Bosons with three-body repulsion on the honeycomb lattice at filling 1/2

Each site of the infinite honeycomb lattice holds any number of bosons, n = b†b. A site has 3 neighbours.
H = −Σ_⟨ij⟩ K_ij + Σ u_i, with K_ij = b_i†b_j + h.c. and u = (16/3)n(n − 1)(n − 2).
Bound e, the lowest energy per site at mean density ⟨n⟩ = 1/2.

Bounds and percentage ranges are rounded outwards (lower ends down, upper ends up). Gaps and other percentages come from the printed numbers.

Anderson's bound writes H as a sum of overlapping cluster Hamiltonians h, each at least its lowest level. A chemical potential handles the density: replacing u by v = u + 3n shifts e by 1.5. Each h conserves N = Σ n, so small N can be diagonalized (levels at or near the minimum are rounded down, to certified floors). For the tail of large N, h is bounded by a sum of one-site floors, since ±K_ij ≤ n_i + n_j.
A bond has h = −K₁₂ + (1/3)(v₁ + v₂). On |1, 1⟩, |2, 0⟩ (symmetrized) it is [2, −2; −2, 2]. For N = 0…2 the lowest levels are 0, −0.0001, −0.0001. For whole n the floor is (16/9)n³ − (16/3)n² + (32/9)n ≥ 0 on each end, so h ≥ 0 for all N. So e ≥ −1.5 + 3/2 × (−0.0001) ≥ −1.501.

Trial states bound e from above. The best Gutzwiller product of one-site states that was found has probabilities P(0), P(1), … ≈ 0.578, 0.345, 0.077, <0.001, … with |⟨b⟩| = 0.69. From its unrounded amplitudes, on-site energy 0.019 and hopping −1.42 give e ≤ −1.401. Products of clusters of 2 sites, holding 1/3 of the bonds, give −1.407. Those of 4 sites, holding 1/2 of the bonds, give −1.410.

In the table, a cluster's bonds first have equal weights within a class, each with its share of its ends. Then each u, n and bond gets its own weight. The chemical potential is optimized for every entry. Sectors up to the listed N are certified one by one, on symmetric states, which hold the lowest level by Perron–Frobenius. A star is all the bonds at one site. A double star is a bond and every bond that touches it. A ball of radius 2 has the sites within two steps of one, and their bonds. An asterisk means that the tail's floor is reached, so a higher N could do better. Gaps from the reweighted bounds to −1.410 are relative to T = 1.43, the size of the hopping energy in the cluster product.
clusters | sites | N ≤ | states in the largest sector | e ≥ (equal) | e ≥ (reweighted) | gap | seconds
bonds | 2 | 24 | 13 | −1.501 | −1.501 | 6.4% | 0.08
stars | 4 | 9 | 53 | −1.501 | −1.501 | 6.4% | 0.2
double stars | 6 | 12 | 1058 | −1.473 | −1.471 | 4.3% | 1
hexagons | 6 | 12 | 561 | −1.473 | −1.473 | 4.4% | 0.4
balls of radius 2 | 10 | 15 | 51644 | −1.501* | −1.501* | 6.4% | 19

Once averaged over the lattice's symmetries, a state has the same ⟨n⟩, ⟨u⟩ and ⟨K⟩ throughout each class, and reweighting exploits that. The optimum of the equally weighted double stars has these uncertified averages:
part | averages | its best share of the class's u or K
α: 2 sites of degree 3 | ⟨n⟩ = 0.50, ⟨u⟩ = 0.006 | 0.70
β: 4 sites of degree 1 | ⟨n⟩ = 0.50, ⟨u⟩ = 0.004 | 0.30
1 bond α–α | ⟨K⟩ = 0.97 | 0.36
4 bonds α–β | ⟨K⟩ = 0.99 | 0.64
After reweighting, ⟨u⟩ = 0.006 on sites and ⟨K⟩ = 0.98 on bonds. Leaving the weights of n, of u or of the bonds unoptimized gives −1.473, −1.471 or −1.473. With all weights free, also making equivalent sites agree on every P(n) up to n = 4 adds nothing visible. At the reweighted optimum (−1.471) the 6-site cluster has N = 3, and P(n) ≈ 0.568, 0.365, 0.067, <0.001, … on a site of degree 3, against 0.576, 0.348, 0.075, 0.001, <0.001, … in the cluster product. Thus −1.471 ≤ e ≤ −1.410, and the Gutzwiller bound is too high by 0.62% to 4.9% of T.

With the hopping scaled by s, using reweighted double stars:
s | e ≥ | Gutzwiller e ≤ | its largest |⟨b⟩|
1/4 | −0.367 | −0.346 | 0.68
1/2 | −0.734 | −0.695 | 0.68
3/4 | −1.102 | −1.047 | 0.69
5/4 | −1.841 | −1.757 | 0.69
3/2 | −2.210 | −2.114 | 0.69
2 | −2.951 | −2.834 | 0.69
As e is concave in s, the true hopping energy at s = 1 is at least (−2.951 + 1.41)/1 = −1.541 and at most (−1.41 + 0.367)/0.75 < −1.390.